Replacing the long-range repulsion in a 12-dot piece of the triangular lattice by a short-range lower bound

The dots, with one orbital each, lie on a triangular grid:

   1   2   3
 4       5   6   7
   8           9
    10  11  12

The 15 nearest-neighbour bonds are 1–2–3, 5–6–7, 10–11–12, 1–4, 2–5, 3–5, 3–6, 4–8, 6–9, 7–9, 8–10 and 9–12. The Hamiltonian is H = −t Σ hᵢⱼ + U Σ nᵢ↑nᵢ↓ + Σ Vᵢⱼnᵢnⱼ, where hᵢⱼ = Σσ (c†ᵢσ cⱼσ + h.c.) hops along a bond. Here t = 1 and U = 12, so energies are in units of t. The last sum has each pair of dots once. At r spacings apart, Vᵢⱼ is 3/r rounded to 0.01.

E₀ is the lowest energy of this finite extended Hubbard model with three electrons. How much of the repulsion can a short-range model keep, while staying below it as an operator?

Bounds are rounded outwards (lower ones down, upper ones up), and the uniform repulsion W is rounded down. Errors come from the printed numbers.

Up to one-body terms the repulsion is ½Σᵢⱼ Vᵢⱼnᵢnⱼ, with Vᵢᵢ = U. Some of its rows are:
dot 1: 12.00, 3.00, 1.50, 3.00, 1.73, 1.13, 0.83, 1.73, 0.87, 1.13, 1.00, 0.83
dot 2: 3.00, 12.00, 3.00, 1.73, 3.00, 1.73, 1.13, 1.50, 1.13, 1.13, 1.13, 1.00
dot 3: 1.50, 3.00, 12.00, 1.13, 3.00, 3.00, 1.73, 1.13, 1.50, 1.00, 1.13, 1.13
dot 4: 3.00, 1.73, 1.13, 12.00, 1.50, 1.00, 0.75, 3.00, 0.83, 1.50, 1.13, 0.87
dot 5: 1.73, 3.00, 3.00, 1.50, 12.00, 3.00, 1.50, 1.73, 1.73, 1.50, 1.73, 1.50
dot 6: 1.13, 1.73, 3.00, 1.00, 3.00, 12.00, 3.00, 1.13, 3.00, 1.13, 1.50, 1.73

Put xᵢ = nᵢ − ρᵢ, with ρ = (0.17, 0.29, 0.28, 0.25, 0.21, 0.28, 0.27, 0.3, 0.34, 0.3, 0.15, 0.16) rounded from the density of H's numerical ground state, so that Σxᵢ = 0; all eigenvalues below are on such neutral vectors. If V − W is positive semidefinite on them, dropping ½x·(V − W)x can only lower the energy. This is Onsager's argument, and it leaves the repulsion W and a one-body potential. The simpler model's ground state, tried in the full H, also gives an upper bound. A uniform on-site W can be as large as V's least eigenvalue, 7.883, whose charge pattern is (0.32, −0.45, 0.32, −0.25, 0.24, −0.46, 0.04, 0.20, 0.29, −0.20, 0.19, −0.23). With W = 7.88, the dropped term's mean in H's numerical ground state is spread over V's eigenvectors as follows.

eigenvalue v | ⟨x²⟩ along it | ½(v − 7.88)⟨x²⟩
7.883 | 0.2604 | 0.0004
8.088 | 0.2363 | 0.025
8.183 | 0.2579 | 0.039
8.644 | 0.2607 | 0.100
8.966 | 0.2384 | 0.129
9.058 | 0.2586 | 0.152
9.662 | 0.2631 | 0.234
11.065 | 0.1703 | 0.271
11.716 | 0.1457 | 0.279
14.656 | 0.0715 | 0.242
15.698 | 0.0608 | 0.238

A small semidefinite program then chooses, for each of three ranges, a W that is positive semidefinite on neutral vectors and makes that mean nearly least, and V − W ⪰ 0 is checked exactly after rounding. The longest-ranged W is not shown. The table has each entry where some W isn't 0.

dot or pair | V | W on-site | W up to one bond
1 | 12.00 | 7.79 | 9.86
2 | 12.00 | 7.49 | 9.49
3 | 12.00 | 8.51 | 9.42
4 | 12.00 | 8.13 | 9.81
5 | 12.00 | 8.57 | 9.61
6 | 12.00 | 7.49 | 9.66
7 | 12.00 | 9.16 | 10.27
8 | 12.00 | 7.77 | 9.40
9 | 12.00 | 7.80 | 9.61
10 | 12.00 | 8.40 | 9.91
11 | 12.00 | 7.35 | 9.87
12 | 12.00 | 8.06 | 9.51
1–2 | 3.00 | 0 | 0.99
1–4 | 3.00 | 0 | 1.08
2–3 | 3.00 | 0 | 0.87
2–5 | 3.00 | 0 | 0.85
3–5 | 3.00 | 0 | 0.83
3–6 | 3.00 | 0 | 0.86
4–8 | 3.00 | 0 | 0.91
5–6 | 3.00 | 0 | 0.94
6–7 | 3.00 | 0 | 1.15
6–9 | 3.00 | 0 | 0.94
7–9 | 3.00 | 0 | 1.23
8–10 | 3.00 | 0 | 0.90
9–12 | 3.00 | 0 | 0.83
10–11 | 3.00 | 0 | 1.13
11–12 | 3.00 | 0 | 1.02

Each interacting model's energy is certified by Cholesky factorization in every spin sector, in about 0.07 s. The best determinant found, with Sᶻ = 3/2, gives −2.522, which is 0.142 above the last row's upper bound. Errors are measured from that bound, as shares of this correlation energy.

W | largest eigenvalue of V − W | dropped term's mean in H's state | Σ⟨nᵢ↑nᵢ↓⟩ in the simpler model | E₀ ≥ | E₀ ≤ | lower bound's error
none (Hartree) | 15.70 | 10.472 | 0.30 | −14.587 | 1.609 | 8396%
uniform on-site | 7.82 | 1.709 | 0.01 | −4.549 | −2.439 | 1327%
on-site | 7.69 | 1.513 | 0.01 | −4.395 | −2.359 | 1219%
up to one bond | 4.02 | 0.455 | 0.01 | −3.152 | −2.627 | 344%
up to two bonds | 2.19 | 0.168 | 0.01 | −2.841 | −2.656 | 125%
all of V | 0.00 | 0.000 | 0.01 | −2.665 | −2.664 | –

Cutting V off in the fluctuations x, while keeping the one-body potential, isn't safe. Taking U alone or U and the bonds' Vᵢⱼ as W leaves least eigenvalues of −4.12 and −4.48 in V − W, and gives energies of about 0.107 and −2.252, both above E₀.